Consistent marginals for the spin-½ Heisenberg cross-coupled ladder with four-spin exchange

Each cell n ∈ ℤ has spins aₙ and bₙ of length ½ (ħ = 1), and

H = Σₙ [aₙ·aₙ₊₁ + bₙ·bₙ₊₁ + 2 (aₙ·bₙ + aₙ·bₙ₊₁ + bₙ·aₙ₊₁) + 4 (aₙ·bₙ₊₁)(bₙ·aₙ₊₁)].

Bound the ground-state energy per cell, e, by requiring a cluster's density matrix to look translation invariant.

Gaps and percentages come from the printed, rounded numbers.

On the consecutive sites a₁, b₁, a₂, b₂, a₃, b₃ (written a₁…b₃), sharing each term equally among its copies gives

K = (1/2) (a₁·a₂ + a₂·a₃ + b₁·b₂ + b₂·b₃) + (2/3) (a₁·b₁ + a₂·b₂ + a₃·b₃) + a₁·b₂ + a₂·b₃ + b₁·a₂ + b₂·a₃ + 2 [(a₁·b₂)(b₁·a₂) + (a₂·b₃)(b₂·a₃)],

whose translates add up to H. The sectors of K begin at −1.75 for total spin 0 (5 multiplets), −(11 + 6√3)/12 ≈ −1.7827 for 1 (9), −0.783 for 2 (5) and 2.25 for 3 (1). So e ≥ −1.7827 (bounds are verified and rounded outwards). Averaged over translations, the true state has the same reduced density matrix (marginal) on a₁…b₂ and a₂…b₃, and minimizing ⟨K⟩ under that condition raises the bound to −1.75. To see what matters, each row below requires one more operator to have the same mean on all its copies in the cluster. Each was picked for its gain and simplicity, from up to 13 tried at that step.

operator | copies' means in the previous optimal density matrix | e ≥ | part of the full gain so far
aₙ·bₙ | −0.14, 0.04, −0.14 | −1.75 | 100%

The multipliers of these conditions add terms that cancel between translates. Rounded, they give the certificate

K′ = 0.5 a₁·a₂ + 0.5 a₂·a₃ + 0.5 b₁·b₂ + 0.5 b₂·b₃ + 0.5 a₁·b₁ + a₂·b₂ + 0.5 a₃·b₃ + a₁·b₂ + a₂·b₃ + b₁·a₂ + b₂·a₃ + 2 (a₁·b₂)(b₁·a₂) + 2 (a₂·b₃)(b₂·a₃).

The sectors of K′ begin at −1.75 for total spin 0, −1.75 for 1, −1.031 for 2 and 2.25 for 3. So e ≥ −1.75.

Matrix-product states of bond dimension χ give e ≤ −1.49999 (χ = 2), −1.522 (χ = 4), −1.563 (χ = 8), −1.581 (χ = 16) and −1.585 (χ = 32). The best product state found has −0.750, so the correlation energy is about 0.835. The table's three lower bounds impose no condition, equal means for the terms of H, and equal marginals. The gap from the third to −1.585 is given relative to the correlation energy.

best cluster tried of each length | states | no condition | terms of H | marginals | gap | time
a₁…b₂ | 16 | −1.75 | −1.75 | −1.75 | 20% | 0.03 s
a₁…a₃ | 32 | −2.340 | −1.75 | −1.75 | 20% | 0.03 s
a₁…b₃ | 64 | −1.7827 | −1.75 | −1.75 | 20% | 0.05 s
a₁…a₄ | 128 | −2.019 | −1.75001 | −1.75001 | 20% | 0.06 s
a₁…b₄ | 256 | −1.790 | −1.75 | −1.75 | 20% | 0.08 s
a₁…a₅ | 512 | −1.915 | −1.734 | −1.663 | 9.3% | 0.2 s
a₁…b₅ | 1024 | −1.80001 | −1.664 | −1.663 | 9.3% | 0.4 s
a₁…a₆ | 2048 | −1.849 | −1.663 | −1.626 | 4.9% | 4 s

Hence −1.626 ≤ e ≤ −1.585. The lower bound comes from the marginals on a₁…a₆, by a separate certificate that is not printed. On a₁…a₆, operators outside H close 47% of the gap left at −1.663.

uncertified mean | optimum on 6 spins | on 11 | trial state
aₙ·aₙ₊₁ | −0.083 | 0.039 | 0.014
bₙ·bₙ₊₁ | −0.083 | 0.040 | 0.014
aₙ·bₙ | 0.083 | −0.083 | −0.053
aₙ·bₙ₊₁ | −0.250 | −0.235 | −0.006
bₙ·aₙ₊₁ | −0.250 | −0.241 | −0.510
(aₙ·bₙ₊₁)(bₙ·aₙ₊₁) | −0.188 | −0.147 | −0.118

The optimum has entropy 1.79 bits on a₁…b₃ but 2.50 on a₁…b₂, a drop that no translation-invariant state can have. On a₁…a₆ the drop is 0.69 bits.

With coefficient g on O = (aₙ·bₙ₊₁)(bₙ·aₙ₊₁), equal marginals within a₁…a₅ and freshly optimized trial states with χ ≤ 16 give:

g | e ≥ | e ≤ | product state | gap | ⟨O⟩ at the optimum | in the trial state
1 | −1.706 | −1.653 | −0.938 | 7.4% | 0.203 | 0.226
2 | −1.548 | −1.522 | −0.875 | 4.0% | 0.108 | 0.065
4 | −1.663 | −1.581 | −0.750 | 9.9% | −0.158 | −0.109
6 | −1.991 | −1.849 | −0.667 | 12% | −0.167 | −0.148
8 | −2.329 | −2.156 | −0.625 | 11% | −0.170 | −0.157